Three-spin clusters in a Heisenberg magnet on a tree of nine sites

Site i has spin sᵢ and spin vector Sᵢ (ħ = 1). Enclose the lowest eigenvalue E₀ of
  (a) H = S₁·S₂ + S₂·S₃ + 2S₂·S₄ + 2S₄·S₅ + 6S₄·S₆ + 6S₆·S₇ + S₇·S₈ + S₈·S₉, with all spins 1/2
  (b) H = S₁·S₂ + S₂·S₃ + S₂·S₄ + S₄·S₅ + S₄·S₆ + S₆·S₇ + S₇·S₈ + S₈·S₉, with all spins 1/2
  (c) H = 2S₁·S₂ + 2S₂·S₃ + 4S₂·S₄ + 2S₄·S₅ + 4S₄·S₆ + 4S₆·S₇ + 3S₇·S₈ + 3S₈·S₉, with all spins 1/2

Bounds are rounded outwards (lower ones down, upper ones up). Percentages come from the rounded numbers as printed.

(a) Giving each term its own lowest eigenvalue, E₀ ≥ −15. On the doublets of three spins ½, the swaps 2Sᵢ·Sⱼ + ½ act as reflections in mirrors 60° apart. So a cluster with couplings u, v, w has the levels −(u + v + w)/4 ± R/2, with R² = u² + v² + w² − uv − uw − vw, and a quartet at (u + v + w)/4. Split H into these parts:
  S₁·S₂ + S₂·S₃ has R² = 1 + 1 − 1 = 1, minimum −1
  2S₂·S₄ + 2S₄·S₅ has R² = 4 + 4 − 4 = 4, minimum −2
  6S₄·S₆ + 6S₆·S₇ has R² = 36 + 36 − 36 = 36, minimum −6
  S₇·S₈ + S₈·S₉ has R² = 1, minimum −1
So E₀ ≥ −10.

For an upper bound, take 4a + 3b − 2c, where a = (1,2)(4,5)(6,7)(8,9), b = (1,2)(4,6)(5,7)(8,9), c = (1,5)(2,4)(6,7)(8,9) are products of singlets (↑↓ − ↓↑)/√2, with the free spin up. Between two of them, Sᵢ·Sⱼ is −3/4 or 3/4 times the overlap if their bonds link i to j in an odd or even number of steps, and otherwise 0. So
  ⟨a|H|a⟩ = (3/4)(−1 − 2 − 6 − 1) = −15/2
  ⟨a|b⟩ = 1/2, ⟨a|H|b⟩ = (3/8)(−1 − 2 − 6 − 6 − 1) = −6
  ⟨a|c⟩ = −1/2, ⟨a|H|c⟩ = (−3/8)(−1 − 2 − 2 − 6 − 1) = 9/2
  ⟨b|H|b⟩ = (3/4)(−1 − 6 − 1) = −6
  ⟨b|c⟩ = −1/4, ⟨b|H|c⟩ = (−3/16)(−1 − 2 − 2 − 6 − 6 − 1) = 27/8
  ⟨c|H|c⟩ = (3/4)(−2 − 6 − 1) = −27/4
and ⟨H⟩ = [16·(−15/2) + 24·(−6) − 16·(9/2) + 9·(−6) − 12·(27/8) + 4·(−27/4)]/[16 + 24·(1/2) − 16·(−1/2) + 9 − 12·(−1/4) + 4] = −915/104 ≤ −8.7980.

Hence −10 ≤ E₀ ≤ −8.7980, a gap of 14% of the trial energy's depth below the spectrum's mean (at 0). Numerically (uncertified) E₀ ≈ −9.1410, so the lower bound has 71% of the slack.

(b) Term by term, E₀ ≥ −6. Split H into these parts:
  S₁·S₂ + S₂·S₃ has R² = 1, minimum −1
  S₂·S₄ + S₄·S₅ has R² = 1, minimum −1
  S₄·S₆ + S₆·S₇ has R² = 1, minimum −1
  S₇·S₈ + S₈·S₉ has R² = 1, minimum −1
So E₀ ≥ −4.

For an upper bound, take −2a + 2b + c + d, where a = (1,2)(4,5)(6,7)(8,9), b = (2,3)(4,5)(6,7)(8,9), c = (1,2)(4,6)(5,9)(7,8), d = (1,5)(2,4)(6,7)(8,9). So
  ⟨a|H|a⟩ = (3/4)(−1 − 1 − 1 − 1) = −3
  ⟨a|b⟩ = −1/2, ⟨a|H|b⟩ = (−3/8)(−1 − 1 − 1 − 1 − 1) = 15/8
  ⟨a|c⟩ = −1/4, ⟨a|H|c⟩ = (−3/16)(−1 − 1 − 1 − 1 − 1 − 1) = 9/8
  ⟨a|d⟩ = −1/2, ⟨a|H|d⟩ = (−3/8)(−1 − 1 − 1 − 1 − 1) = 15/8
  ⟨b|H|b⟩ = (3/4)(−1 − 1 − 1 − 1) = −3
  ⟨b|c⟩ = 1/8, ⟨b|H|c⟩ = (3/32)(−1 − 1 − 1 − 1 − 1 − 1 − 1) = −21/32
  ⟨b|d⟩ = 1/4, ⟨b|H|d⟩ = (3/16)(−1 − 1 − 1 − 1 − 1 − 1) = −9/8
  ⟨c|H|c⟩ = (3/4)(−1 − 1 − 1) = −9/4
  ⟨c|d⟩ = 1/8, ⟨c|H|d⟩ = (3/32)(−1 − 1 − 1 − 1 − 1 − 1 − 1) = −21/32
  ⟨d|H|d⟩ = (3/4)(−1 − 1 − 1) = −9/4
and ⟨H⟩ = [4·(−3) − 8·(15/8) − 4·(9/8) − 4·(15/8) + 4·(−3) + 4·(−21/32) + 4·(−9/8) − 9/4 + 2·(−21/32) − 9/4]/[4 − 8·(−1/2) − 4·(−1/4) − 4·(−1/2) + 4 + 4·(1/8) + 4·(1/4) + 1 + 2·(1/8) + 1] = −3.41.

Hence −4 ≤ E₀ ≤ −3.41, a gap of 17% of the trial energy's depth below the spectrum's mean (at 0). Numerically E₀ ≈ −3.5931, so the lower bound has 69% of the slack.

(c) Term by term, E₀ ≥ −18. Split H into these parts:
  S₁·S₂ + S₂·S₃ has R² = 1, minimum −1
  S₁·S₂ + S₂·S₄ has R² = 1, minimum −1
  S₂·S₃ + S₂·S₄ has R² = 1, minimum −1
  2S₂·S₄ + 2S₄·S₅ has R² = 4 + 4 − 4 = 4, minimum −2
  4S₄·S₆ + 4S₆·S₇ has R² = 16 + 16 − 16 = 16, minimum −4
  3S₇·S₈ + 3S₈·S₉ has R² = 9 + 9 − 9 = 9, minimum −3
The shared terms add up: 1 + 1 = 2 for S₁·S₂, S₂·S₃; 1 + 1 + 2 = 4 for S₂·S₄. So E₀ ≥ −12.

For an upper bound, take −2a + 3b − 2c + 2d, where a = (1,2)(4,5)(6,7)(8,9), b = (1,5)(2,4)(6,7)(8,9), c = (1,2)(4,6)(5,7)(8,9), d = (2,3)(4,5)(6,7)(8,9). So
  ⟨a|H|a⟩ = (3/4)(−2 − 2 − 4 − 3) = −33/4
  ⟨a|b⟩ = −1/2, ⟨a|H|b⟩ = (−3/8)(−2 − 4 − 2 − 4 − 3) = 45/8
  ⟨a|c⟩ = 1/2, ⟨a|H|c⟩ = (3/8)(−2 − 2 − 4 − 4 − 3) = −45/8
  ⟨a|d⟩ = −1/2, ⟨a|H|d⟩ = (−3/8)(−2 − 2 − 2 − 4 − 3) = 39/8
  ⟨b|H|b⟩ = (3/4)(−4 − 4 − 3) = −33/4
  ⟨b|c⟩ = −1/4, ⟨b|H|c⟩ = (−3/16)(−2 − 4 − 2 − 4 − 4 − 3) = 57/16
  ⟨b|d⟩ = 1/4, ⟨b|H|d⟩ = (3/16)(−2 − 2 − 4 − 2 − 4 − 3) = −51/16
  ⟨c|H|c⟩ = (3/4)(−2 − 4 − 3) = −27/4
  ⟨c|d⟩ = −1/4, ⟨c|H|d⟩ = (−3/16)(−2 − 2 − 2 − 4 − 4 − 3) = 51/16
  ⟨d|H|d⟩ = (3/4)(−2 − 2 − 4 − 3) = −33/4
and ⟨H⟩ = [4·(−33/4) − 12·(45/8) + 8·(−45/8) − 8·(39/8) + 9·(−33/4) − 12·(57/16) + 12·(−51/16) + 4·(−27/4) − 8·(51/16) + 4·(−33/4)]/[4 − 12·(−1/2) + 8·(1/2) − 8·(−1/2) + 9 − 12·(−1/4) + 12·(1/4) + 4 − 8·(−1/4) + 4] = −1701/172 ≤ −9.8895.

Hence −12 ≤ E₀ ≤ −9.8895, a gap of 21% of the trial energy's depth below the spectrum's mean (at 0). Numerically E₀ ≈ −10.5235, so the lower bound has 70% of the slack.